The three lowest ³S levels of He, with the repulsion screened at κ = 1

Two electrons move in continuous space around a fixed nucleus of charge 2. In atomic units,
H = p₁²/2 + p₂²/2 − 2/r₁ − 2/r₂ + exp(−r₁₂)/r₁₂.
The ³S sector has L = 0, even parity and antisymmetry in the positions of 1 and 2. Its continuum starts at E∞ = −2, the 1s energy of He⁺. Enclose its lowest levels E₁ ≤ E₂ ≤ E₃, relative to the binding energies Bₖ = E∞ − Eₖ, taking the bound on E₄ from a homotopy.

Bounds and the final ranges are rounded outwards (lower ends down, upper ends up), but Ritz values along the path to the nearest. Gaps, shortfalls and margins come from the printed numbers, unless stated otherwise.

The start. Dropping exp(−r₁₂)/r₁₂ leaves the hydrogenic H(0), whose lowest ³S levels are at least −2.5000 (1s2s), −2.2223 (1s3s), −2.1250 (1s4s), −2.0800 (1s5s), −2.0556 (1s6s), −2.0409 (1s7s), −2.0313 (1s8s), −2.0247 (1s9s) and −2.0200 (1s10s).

The homotopy. H(t) = H(0) + t × exp(−r₁₂)/r₁₂ increases with t, so a lower bound on a level holds for all later t. Each step picks a t at which level j is still under the known bound ρ on level j + 1, and bounds level j by Temple's inequality, Eⱼ ≥ ⟨H⟩ − σ²/(ρ − ⟨H⟩), for a function of 101 terms with variance σ². It starts from H(0)'s level 5, and rounds each bound down:
t | known | ⟨H(t)⟩ | σ² | new
1 | E₅ ≥ −2.0556 | −2.07779 | 1.66e-6 | E₄ ≥ −2.0779
So the index falls from 5 to 4, and that level's Ritz value at t = 1 is −2.0778.

The lowest Ritz values along the path, in the homotopy's space of 101 terms:
t | E₁ | E₂ | E₃ | E₄
0 | −2.5000 | −2.2222 | −2.1250 | −2.0800
0.25 | −2.4896 | −2.2195 | −2.1239 | −2.0794
0.5 | −2.4799 | −2.2169 | −2.1228 | −2.0789
0.75 | −2.4706 | −2.2143 | −2.1217 | −2.0783
1 | −2.4619 | −2.2119 | −2.1207 | −2.0778

Temple and Lehmann. Take the bound on E₄ as ρ = −2.0779. No level lies between E₃ and ρ, so (H − E₃)(H + 2.0779) ≥ 0. Any ψ with ⟨H⟩ < −2.0779 and variance σ² then gives E₃ ≥ ⟨H⟩ − σ²/(−2.0779 − ⟨H⟩). Temple's bound uses the third Rayleigh–Ritz function, and Lehmann's the function that maximizes the right-hand side, among
ψ = P(Ω) exp(−2r₁ − 0.55r₂) + P(Ω − 2) exp(−3r₁ − 3r₂) − (1 ↔ 2),
where each P(n) is any polynomial of degree n in r₁, r₂, r₁₂ (absent for n < 0). The table gives the Ritz upper bound, that function's variance, the two lower bounds, and the gap from Lehmann to Ritz.
Ω | terms | Ritz | σ² | Temple | Lehmann | gap/B₃ | seconds
1 | 4 | 0.10 | 3.26 | – | – | – | 0.02
2 | 10 | −1.80 | 1.68 | – | – | – | 0.04
3 | 21 | −2.1171 | 0.01655 | −2.54 | −2.144 | 0.22 | 0.1
4 | 38 | −2.12064 | 2.69e-4 | −2.1270 | −2.12105 | 0.0034 | 0.2
5 | 63 | −2.120711 | 2.70e-5 | −2.12135 | −2.120800 | 7.4e-4 | 0.6
6 | 97 | −2.1207126 | 2.47e-6 | −2.120771 | −2.120731 | 1.5e-4 | 1
7 | 142 | −2.1207127 | 4.66e-7 | −2.120724 | −2.1207158 | 2.6e-5 | 2
8 | 199 | −2.12071276 | 7.00e-8 | −2.1207144 | −2.12071320 | 3.6e-6 | 5
Up to Ω = 2 the Ritz value exceeds −2.0779, so no lower bound is given. At Ω = 3, by the unrounded values, Lehmann gives up about 0.0016 in ⟨H⟩ to cut σ² from 0.01655 to 0.00104. Interval arithmetic certifies −2.12071320 ≤ E₃ ≤ −2.12071276, and the upper bound gives the scale B₃ ≈ 0.1207.

A certificate of 10 terms:
ψ = (1 − 1.46r₂ − 0.155r₁₂ + 0.131r₂² + 0.0404r₁₂² + 0.106r₂³ − 0.00424r₁₂³ − 0.0125r₂⁴ + 0.000204r₂r₁₂³) exp(−2r₁ − 0.55r₂) + (0.279r₂r₁₂) exp(−3r₁ − 3r₂) − (1 ↔ 2)
has ⟨H⟩ ≈ −2.12064 and σ² ≈ 5.91e-5. Subtracting 5.91e-5/0.04274 gives E₃ ≥ −2.1221, which is 0.011 B₃ short of the upper bound. Refitting without each term in turn, with unrounded coefficients, multiplies the shortfall by 3.4, 4.2, 4.6, 1.2, 2.7, 7.0, 1.8, 48, 1.4, 1.6.

What mattered for E₃. With the space at Ω = 6 restricted in one way at a time, the unrounded bounds lie this far from the unrounded Ritz value at Ω = 8, in units of B₃:
restriction | terms | Ritz above | Lehmann below
full space | 97 | 7.3e-7 | 1.5e-4
without exp(−3r₁ − 3r₂) | 84 | 1.2e-5 | 9.3e-4
no r₁₂ in P | 34 | 3.8e-4 | 0.020
even powers of r₁₂ in P | 58 | 9.3e-5 | 0.015
P linear in r₁₂ | 59 | 2.2e-5 | 0.0055
P quadratic in r₁₂ | 76 | 2.1e-6 | 6.9e-4

Level 2. The lower bound on E₃, rounded down, now serves as ρ = −2.1208, with
ψ = P(Ω) exp(−2r₁ − 0.73r₂) + P(Ω − 2) exp(−3r₁ − 3r₂) − (1 ↔ 2).
Ω | terms | Ritz | σ² | Temple | Lehmann | gap/B₂ | seconds
1 | 4 | −1.87 | 1.94 | – | – | – | 0.02
2 | 10 | −2.206 | 0.0216 | −2.46 | −2.250 | 0.21 | 0.04
3 | 21 | −2.21187 | 1.00e-4 | −2.2130 | −2.21241 | 0.0025 | 0.1
4 | 38 | −2.211923 | 5.49e-5 | −2.21253 | −2.212019 | 4.5e-4 | 0.2
5 | 63 | −2.2119255 | 4.25e-6 | −2.211973 | −2.211941 | 7.3e-5 | 0.6
6 | 97 | −2.21192567 | 7.45e-7 | −2.2119339 | −2.2119290 | 1.6e-5 | 1
7 | 142 | −2.21192569 | 1.14e-7 | −2.2119270 | −2.21192610 | 1.9e-6 | 3
Up to Ω = 1 the Ritz value exceeds −2.1208, so no lower bound is given. At Ω = 2, by the unrounded values, Lehmann gives up about 0.0033 in ⟨H⟩ to cut σ² from 0.0216 to 0.00379. So −2.21192610 ≤ E₂ ≤ −2.21192569, and the upper bound gives the scale B₂ ≈ 0.2119.

A certificate of 9 terms:
ψ = (1 − 1.05r₂ − 0.127r₁₂ + 0.0287r₁₂² + 0.0586r₂³ − 0.00203r₁₂³) exp(−2r₁ − 0.73r₂) + (−0.231r₂ − 0.341r₂² + 0.283r₂r₁₂) exp(−3r₁ − 3r₂) − (1 ↔ 2)
has ⟨H⟩ ≈ −2.211799 and σ² ≈ 1.02e-4. Subtracting 1.02e-4/0.090999 gives E₂ ≥ −2.21292, which is 0.0047 B₂ short of the upper bound. Refitted without each term in turn, the shortfall grows by factors of 25, 140, 6.3, 3.4, 260, 2.1, 2.5, 1.5, 2.3.

Where the slack in E₂ is. By quadrature, each range of the larger distance holds these shares of the Ritz function's probability and variance:
max(r₁, r₂) | probability at Ω = 6 | σ² at Ω = 2 | σ² at Ω = 6
below 0.2 | < 0.1% | 2.2% | 2.8%
0.2 to 1 | 0.1% | 54.4% | 21.4%
1 to 7 | 46.9% | 40.0% | 70.0%
7 to 20 | 53.0% | 3.4% | 5.8%
above 20 | < 0.1% | < 0.1% | < 0.1%

Level 1. The lower bound on E₂, rounded down, now serves as ρ = −2.212, with
ψ = P(Ω) exp(−2r₁ − 1.4r₂) + P(Ω − 2) exp(−3r₁ − 3r₂) − (1 ↔ 2).
Ω | terms | Ritz | σ² | Temple | Lehmann | gap/B₁ | seconds
0 | 1 | −1.85 | 4.67 | – | – | – | 0.02
1 | 4 | −2.41 | 0.295 | −3.9 | −2.76 | 0.76 | 0.02
2 | 10 | −2.458 | 0.0278 | −2.58 | −2.469 | 0.024 | 0.04
3 | 21 | −2.46175 | 0.00252 | −2.472 | −2.46213 | 8.2e-4 | 0.1
4 | 38 | −2.461938 | 1.08e-4 | −2.46238 | −2.461953 | 3.2e-5 | 0.3
6 | 97 | −2.46194502 | 1.65e-7 | −2.46194569 | −2.46194520 | 3.9e-7 | 1
Up to Ω = 0 the Ritz value exceeds −2.212, so no lower bound is given. At Ω = 2, by the unrounded values, Lehmann gives up about 0.0055 in ⟨H⟩ to cut σ² from 0.0278 to 0.00386. So −2.46194520 ≤ E₁ ≤ −2.46194502, and the upper bound gives the scale B₁ ≈ 0.4619.

A certificate of 8 terms:
ψ = (r₂ + 0.98r₁ − 0.4r₁₂ − 0.82r₂² + 0.24r₁² − 0.22r₁r₁₂ + 0.01r₂r₁₂² − 0.041r₂⁴) exp(−2r₁ − 1.4r₂) − (1 ↔ 2)
has ⟨H⟩ ≈ −2.46143 and σ² ≈ 5.26e-4. Subtracting 5.26e-4/0.24943 gives E₁ ≥ −2.4636, which is 0.0036 B₁ short of the upper bound. Refitted without each term in turn, the shortfall grows by factors of 2.5, 2.4, 4.5, 10, 1.8, 3.0, 1.6, 13.

Uncertified moments of three trial functions for E₁, where a cusp is the mean logarithmic slope of ψ at contact:
function | Ritz, Ω = 2 | Lehmann, Ω = 2 | Ritz, Ω = 6
⟨r₁⟩ = ⟨r₂⟩ | 1.904 | 1.801 | 1.990
⟨r₁₂⟩ | 3.192 | 2.999 | 3.355
⟨1/r₁₂⟩ | 0.3601 | 0.3840 | 0.3484
cusp in r₁ (Kato's value: −2) | −1.975 | −1.997 | −2.000

What the starting level buys:
start at t = 0 | steps in t | E₄ ≥ | margin over E₃'s upper bound, in B₃
E₄ ≥ −2.08 | none | −2.08 | 0.34
E₅ ≥ −2.0556 | 1 | −2.0779 | 0.35
E₆ ≥ −2.0409 | 1, 1 | −2.0779 | 0.35
E₇ ≥ −2.0313 | 1, 1, 1 | −2.0779 | 0.35
E₈ ≥ −2.0247 | 1, 1, 1, 1 | −2.0779 | 0.35
E₉ ≥ −2.02 | 1, 1, 1, 1, 1 | −2.0779 | 0.35

What follows. One unit of energy is about 27.211 eV, and the approximate values come from the lower ends. The last 2 columns show how far each lower bound falls short of the best upper one, divided by that level's scale.
k | Bₖ | ≈ Bₖ in eV | H(0) | Lehmann
1 | 0.46194502 to 0.46194520 | 12.6 | 0.082 | 3.9e-7
2 | 0.21192569 to 0.21192610 | 5.77 | 0.049 | 1.9e-6
3 | 0.12071276 to 0.12071320 | 3.28 | 0.036 | 3.6e-6
The fourth ³S level is bound by at most 0.078.